Spin conditions in density-matrix bounds: SiBr at 4.5 Å, (5e, 5o)

The bond is stretched from 2.24 to 4.5 Å. H is the Coulomb Hamiltonian of 5 electrons in the 5 natural orbitals of a ²B₂ CASSCF/cc-pVDZ solution, with 22 inner orbitals (11 a₁, 1 a₂, 5 b₁, 5 b₂) kept full. This finite model is defined by its integrals in double precision, and its lower bounds say nothing about the continuum.

Orbitals (C2v labels; main atomic weights):
1 (a₁): Si 3sσ
2 (a₁): σ; Br 4p 55%, Si 3p 45%
3 (b₂): Si 3pπ
4 (a₁): σ*; Si 3p 55%, Br 4p 45%
5 (b₁): Si 3pπ

The determinant Φ with occupations |22100⟩ and unpaired spins up lies at −2861.1007 hartree. E is H's lowest doublet eigenvalue, in millihartree (mEh) from there, and −E will be called the correlation energy. How much does each way of imposing the spin tighten the lower bound, and can the bounds order the doublet and the quartet of this H?

Energy bounds are rounded outwards (lower ones down, upper ones up). The gaps and percentages that follow come from the printed numbers, and are rounded up where marked ≤.

⟨H⟩ is linear in the one- and two-electron density matrices (the moments), so its minimum under conditions that every state obeys is a lower bound, here certified in interval arithmetic. The minimizing moments are called the optimum. With annihilators a, occupations n = a†a and their total N, ⟨B†B⟩ ≥ 0 for any linear combination B of monomials aa (D), a†a† (Q) or a†a (G). For aaa (T1) or a†aa (T2), the three-electron terms cancel in ⟨B†B + BB†⟩ ≥ 0. T2′ is ⟨B†B + CC†⟩ ≥ 0, where C is of type a†aa and B adds single annihilators to it.

Full CI (18 ²B₂ functions) gives a state Ψ with the leading weights |22100⟩ 0.501, |20120⟩ 0.272, |21110⟩ 0.205, |02102⟩ 0.0095, |00122⟩ 0.0052, |01112⟩ 0.0039 and occupations 1.960, 1.232, 1.000, 0.766, 0.043. With such a weight, Φ may lie well above the Hartree–Fock determinant, which would make relative gaps look smaller. Ψ proves E ≤ −126.478 and is numerically exact, so a lower bound's gap to that is its own slack. The lowest quartet (⁴B₂, led by |21110⟩ 0.979, |01112⟩ 0.019) is at most −123.541 and the lowest sextet (⁶A₂, led by |11111⟩ 1.00) is at most 19.0.

With only ⟨X(N − 5)⟩ = 0, for X = 1 or a†a, every spin is admitted. ⟨X(S_z − 1/2)⟩ = 0 admits every S ≥ 1/2. ⟨S²⟩ = 3/4 can also be put on spin-averaged moments. One can also fix ⟨S²⟩ together with any S_z of the doublet. In the top component, S_z = 1/2, which is Ψ's and has 3 ↑ and 2 ↓ electrons, ⟨S₋S₊⟩ = 3/4 − 1/2×3/2 = 0, so ⟨XS₊⟩ = 0 as well.

Lower bounds on E, with gaps over the correlation energy:
imposed | moments | DQG | DQG+T1 | DQG+T1+T2′ | seconds | ⟨S²⟩ at DQG
no spin | 76 | −132.02 (4.4%) | −126.927 (0.36%) | −126.536 (0.046%) | 0.03/0.04/0.1 | 0.68
S², averaged | 76 | −132.01 (4.4%) | −126.926 (0.35%) | −126.503 (0.020%) | 0.03/0.04/0.1 | 0.75
S_z = 1/2 alone | 165 | −130.57 (3.2%) | −126.585 (0.085%) | −126.480 (≤ 0.0016%) | 0.06/0.1/0.4 | 1.11
S², S_z = 1/2, S₊ | 165 | −129.15 (2.1%) | −126.550 (0.057%) | −126.479 (≤ 0.00080%) | 0.05/0.1/0.4 | 0.75

The top component closes 52% of the averaged DQG gap.

With S_z = 1/2 alone, the DQG optimum breaks ⟨XS₊⟩ = 0 for X = a†₃↓a₃↑.
term of XS₊ | Ψ | that optimum
a†₁↑a†₃↓a₃↑a₁↓ | 0.000 | 0.014
a†₂↑a†₃↓a₃↑a₂↓ | −0.071 | −0.015
n₃↓ − n₃↑n₃↓ | 0.140 | 0.245
a†₃↓a†₄↑a₄↓a₃↑ | −0.069 | −0.015
a†₃↓a†₅↑a₅↓a₃↑ | 0.000 | 0.019
sum | 0.000 | 0.248

Even in the top component, the DQG optimum violates T1, for example on orbitals 1 [Si 3sσ], 2 [σ], 4 [σ*] and 5 [Si 3pπ]. Take B₁ = a₅↓a₂↓a₁↑ and B₂ = a₅↓a₄↑a₁↓ (braces are anticommutators).
rounded mean of | Ψ | DQG
{B₁†, B₁} = n₁↑n₂↓n₅↓ + (1−n₁↑)(1−n₂↓)(1−n₅↓) = 1 − n₁↑ − n₂↓ − n₅↓ + n₁↑n₂↓ + n₁↑n₅↓ + n₂↓n₅↓ | 0.001 | 0.010
{B₂†, B₂} = n₁↓n₄↑n₅↓ + (1−n₁↓)(1−n₄↑)(1−n₅↓) | 0.000 | 0.001
{B₁†, B₂} = [n₅↓ + (1−n₅↓)]a†₁↑a†₂↓a₄↑a₁↓ = a†₁↑a†₂↓a₄↑a₁↓ | 0.000 | 0.016
In the last column the cross term's size exceeds the Cauchy–Schwarz limit √(0.010×0.001) = 0.003. For B = B₁ − B₂, ⟨B†B + BB†⟩ = 0.010 + 0.001 − 2×0.016 = −0.021, against 0.001 in Ψ. Alone, this 2×2 block gives E ≥ −128.54, closing 23% of the gap.

There too, the DQG optimum violates T2, for example on orbitals 1 [Si 3sσ], 2 [σ], 4 [σ*] and 5 [Si 3pπ]. Take B₁ = a†₄↑a₅↓a₁↑ and B₂ = a†₂↓a₅↓a₁↓.
rounded mean of | Ψ | DQG
{B₁†, B₁} = n₁↑(1−n₄↑)n₅↓ + (1−n₁↑)n₄↑(1−n₅↓) = n₄↑ − n₁↑n₄↑ + n₁↑n₅↓ − n₄↑n₅↓ | 0.002 | 0.010
{B₂†, B₂} = n₁↓(1−n₂↓)n₅↓ + (1−n₁↓)n₂↓(1−n₅↓) | 0.001 | 0.001
{B₁†, B₂} = −[n₅↓ + (1−n₅↓)]a†₁↑a†₂↓a₄↑a₁↓ = −a†₁↑a†₂↓a₄↑a₁↓ | 0.000 | −0.016
In the last column the cross term's size exceeds the Cauchy–Schwarz limit √(0.010×0.001) = 0.003. For B = B₁ + B₂, ⟨B†B + BB†⟩ = 0.010 + 0.001 − 2×0.016 = −0.021, against 0.003 in Ψ. Alone, this 2×2 block gives E ≥ −128.68, closing 18% of the gap.

With averaged moments, the DQG optimum violates T1, for example on orbitals 2 [σ], 3 [Si 3pπ] and 4 [σ*]. Take B₁ = a₃↑a₂↓a₂↑ and B₂ = a₄↑a₃↓a₂↑.
rounded mean of | averaged Ψ | DQG
{B₁†, B₁} = n₂↑n₂↓n₃↑ + (1−n₂↑)(1−n₂↓)(1−n₃↑) = 1 − n₂↑ − n₂↓ − n₃↑ + n₂↑n₂↓ + n₂↑n₃↑ + n₂↓n₃↑ | 0.395 | 0.481
{B₂†, B₂} = n₂↑n₃↓n₄↑ + (1−n₂↑)(1−n₃↓)(1−n₄↑) | 0.141 | 0.028
{B₁†, B₂} = [n₂↑ + (1−n₂↑)]a†₂↓a†₃↑a₄↑a₃↓ = a†₂↓a†₃↑a₄↑a₃↓ | −0.232 | −0.180
In the last column the cross term's size exceeds the Cauchy–Schwarz limit √(0.481×0.028) = 0.116. For B = B₁ + 2B₂, ⟨B†B + BB†⟩ = 0.481 + 4×0.028 − 4×0.180 = −0.127, against 0.031 in the averaged Ψ.

The quartet is bounded with averaged moments and ⟨S²⟩ = 15/4. With the top component's bounds and the two trial energies, that encloses its height above the doublet.
conditions | quartet ≥ | at least | at most
DQG | −128.36 | −128.36 − (−126.478) = −1.882 | −123.541 − (−129.15) = 5.609
DQG+T1 | −123.589 | −123.589 − (−126.478) = 2.889 | −123.541 − (−126.550) = 3.009
DQG+T1+T2′ | −123.542 | −123.542 − (−126.478) = 2.936 | −123.541 − (−126.479) = 2.938
DQG+T1 proves that the doublet is the lower of the two in these orbitals, and the last rung pins the splitting to a width of 0.002, or 0.068% of the trial energies' difference.